Barta's bound for the XY model on a polyhedron of 4 quadrilaterals and 8 pentagons

For 18 spins 1/2, H = Σ (−SᵢˣSⱼˣ − SᵢʸSⱼʸ) over 28 bonds: the path 1–2–…–18, 1–9, 1–17, 2–8, 3–18, 4–14, 5–8, 6–13, 7–11, 10–16, 12–15, 15–18. Bound the lowest energy E with total Sᶻ = 0, and the step from E to the lowest energy with Sᶻ = 1.

Bounds are rounded outwards (lower ones down, upper ones up) unless marked “about”, and the stars' minima are rounded down. Errors and the step's range come from the printed bounds.

Every exchange element is −1/2, though the graph has odd loops, so E ≥ min Hψ/ψ for any ψ > 0 on the 48,620 configurations with 9 spins down. If a counts antiparallel bonds, ψ = 1 has Hψ/ψ = −0.5a. As a is at most 24 and averages 28×2×9×9/(18×17) = 252/17, −12 ≤ E ≤ −7.411.

Take ψ = tᵃ with t = 1.1. Exchanging an antiparallel bond's spins adds −½t^(the change in a) to the diagonal energy. The worst configuration at each a:
a | configurations | down spins of the worst | Hψ/ψ
24 | 8 | {2,3,5,7,9,10,13,15,17} | −½(2 + 8t⁻² + 4t⁻³ + 6t⁻⁴ + 4t⁻⁵) ≥ −9.100
23 | 40 | {1,3,4,6,8,11,13,15,16} | −½(3 + t⁻¹ + 10t⁻² + 3t⁻³ + 3t⁻⁴ + 3t⁻⁵) ≥ −9.170
22 | 160 | {1,3,5,7,9,11,13,15,16} | −½(3 + 4t⁻¹ + 10t⁻² + 2t⁻³ + 3t⁻⁴) ≥ −9.227
21 | 544 | {1,3,4,7,8,10,13,15,16} | −½(t² + 5 + 3t⁻¹ + 6t⁻² + 3t⁻³ + 3t⁻⁴) ≥ −9.100
20 | 1028 | {1,3,5,6,9,11,14,15,16} | −½(4t + 6 + 8t⁻² + 2t⁻⁴) ≥ −9.189
19 | 1912 | {1,3,4,6,7,9,12,14,16} | −½(2t² + 2t + 6 + t⁻¹ + 5t⁻² + 2t⁻³ + t⁻⁴) ≥ −8.924
18 | 3296 | {1,3,4,6,7,9,12,15,16} | −½(4t + 14) ≥ −9.200
17 | 4952 | {1,3,4,6,7,9,12,13,16} | −½(3t² + 3t + 8 + t⁻¹ + 2t⁻²) ≥ −8.746
16 | 7228 | {1,2,3,5,6,10,12,15,16} | −½(2t³ + 2t² + 2t + 10) ≥ −8.641
15 | 7168 | {1,2,3,5,6,10,12,13,16} | −½(2t⁴ + t³ + t² + 3t + 8) ≥ −8.385
14 | 7344 | {2,3,4,5,8,10,12,13,16} | −½(2t⁴ + t³ + 3t² + 3t + 5) ≥ −8.095
13 | 6192 | {1…5,10,11,12,16} | −½(3t⁴ + t³ + 3t² + 3t + 3) ≥ −7.827
12 | 4720 | {2,3,4,5,8,10,11,12,16} | −½(4t⁴ + 4t² + 4t) ≥ −7.549
11 | 1848 | {1,2,3,4,9…13} | −½(t⁵ + 4t⁴ + 2t³ + 2t² + 2) ≥ −7.275
10 | 1600 | {2,3,4,5,8…12} | −½(4t⁴ + 2t³ + 4t²) ≥ −6.680
9 | 216 | {2,7…12,15,16} | −½(t⁵ + 3t⁴ + 2t³ + 2t² + 1) ≥ −6.043
8 | 340 | {2,3,5,6,7,8,11,12,13} | −½(2t⁵ + 3t⁴ + 2t² + 1) ≥ −5.517
7 | 8 | {3…7,11,12,13,14} | −½(t⁴ + 4t³ + 2t²) ≥ −4.605
6 | 16 | {5…13} | −½(2t⁵ + 4t⁴) ≥ −4.539
So E ≥ −9.227. Raising t worsens the row a = 18, and lowering it a = 22. Numerically, those values of a hold 15% and 2.5% of the true state's weight.

For comparison, a star of d bonds with Sᶻ = m has its lowest level at −Δ/4 − ½√((d+1)²/4 + (Δ² − 1)m²) if |m| ≤ (d − 1)/2, where Δ = 0 is the zz coupling. Its polarized states, at Δd/4, lie higher. H is half the sum of the stars of 3 and 4 bonds around every site, with the minima −4/4 and −½√(2.5² − 1×0.5²), so E ≥ ½(−16×1 − 2×1.225) = −9.225.

The eigenvector certifies −8.07715 ≤ E ≤ −8.07714. Barta's and Rayleigh's bounds, each optimized, with parameters counted after symmetry and errors relative to that upper end:
  tᵃ (1 parameter): −9.204 (14%) and −7.982 (1.2%)
  a factor per bond (5 parameters, 0.1 s): −8.862 (9.7%) and −7.991 (1.1%)
  + pairs at distance 2 (14 parameters, 0.2 s): −8.444 (4.5%) and −8.063 (0.18%)
  + all pairs (25 parameters, 0.3 s): −8.291 (2.6%) and −8.0722 (0.061%)
Rayleigh's best t is about 1.185, and at its unrounded value Barta's bound is about −9.4.

With 8 spins down, such functions give [−8.21, −7.9624]. So by them alone the step lies between −8.21 + 8.0722 = −0.1378 and −7.9624 + 8.291 = 0.3286, which doesn't even show its sign. That sector's eigenvector certifies [−7.96762, −7.96761], and the two eigenvectors narrow the difference to [0.10952, 0.10954].